Cutting [18]annulene into fragments: lower bounds in the Hubbard model

The molecule is C₁₈H₁₈, with the SMILES C1=CC=CC=CC=CC=CC=CC=CC=CC=C1. Its 18 carbons, numbered in that order, have one π orbital each, and the 18 bonds are 1–2–…–18 and 1–18. The Hamiltonian is H = −t Σ hᵢⱼ + U Σ nᵢ↑nᵢ↓, where hᵢⱼ = Σσ (c†ᵢσ cⱼσ + h.c.) hops along a bond. Here t = 1 and U = 12, so energies are in units of t.

We bound E₀, the lowest energy of this finite lattice model with 18 π electrons, using interacting pieces of at most four atoms.

Bounds are rounded outwards (lower ones down, upper ones up). Gaps and percentages come from the printed numbers.

From above, the best determinant found, which breaks spin symmetry with |n↑ − n↓| up to 0.97, gives −2.979 and a matrix-product state of bond dimension 200 gives E₀ ≤ −4.066, with a hopping energy of −7.93. For a lower bound, put xᵢ = nᵢ − 1 and qᵢ = xᵢ²/2. Since Σxᵢ = 0, the on-site terms equal 12Σqᵢ. If H is cut into pieces, E₀ is at least the sum of their lowest eigenvalues, each taken over all electron numbers N and spins S (Anderson's bound).

Start with the stars (an atom and its neighbours). Each term is shared equally among those of the 18 pieces that contain it. Like pieces share a row.

piece | how many | N, S | energy ≥
−(1/2)(h₁₂ + h₂₃) + 4(q₁ + q₂ + q₃) | 18 | 3, 1/2 | −0.35386

So E₀ ≥ −18×0.35386 = −6.36948. The pieces' ground states disagree: ⟨q₁⟩ is 0.020 in {1, 2, 3} but 0.038 in {1, 2, 18} (the symmetry-averaged trial state has 0.018). Moving a little of a term to the piece where it contributes the higher energy raises the sum.

The next table tunes the shares, then adds a free-electron piece that spans the whole graph (its minimum is −Σ|one-electron levels|), and then lets overlapping pieces trade terms Sᵢ·Sⱼ, xᵢxⱼ and longer hops that cancel in the sum.

pieces | how many | atoms in each | equal | tuned | free piece | trades | gap/hopping energy | seconds
bonds | 18 | 2 | −10.900 | −10.900 | −10.900 | −10.900 | 86% | 0.2
stars | 18 | 3 | −6.370 | −4.986 | −4.986 | −4.986 | 12% | 0.3
connected sets of four | 18 | 4 | −6.027 | −4.534 | −4.534 | −4.534 | 5.9% | 0.5

For the connected sets of four, the three steps remove 76%, 0% and 0% of the equal shares' gap.

Here is a whole certificate on the connected sets of four, with the shares from the column “tuned” rounded. Copies are images under the symmetries of H. A piece's slack is its mean in the symmetry-averaged trial state less its bound.

piece | copies | N, S | energy ≥ | slack
−0.25(h₁₂ + h₃₄) − 0.5h₂₃ + 0.15(q₁ + q₄) + 5.85(q₂ + q₃) | 18 | 4, 0 | −0.252 | 0.026

So E₀ ≥ −18×0.252 = −4.536. The best entry in the table of all the cuts gives −4.534 ≤ E₀ ≤ −4.066.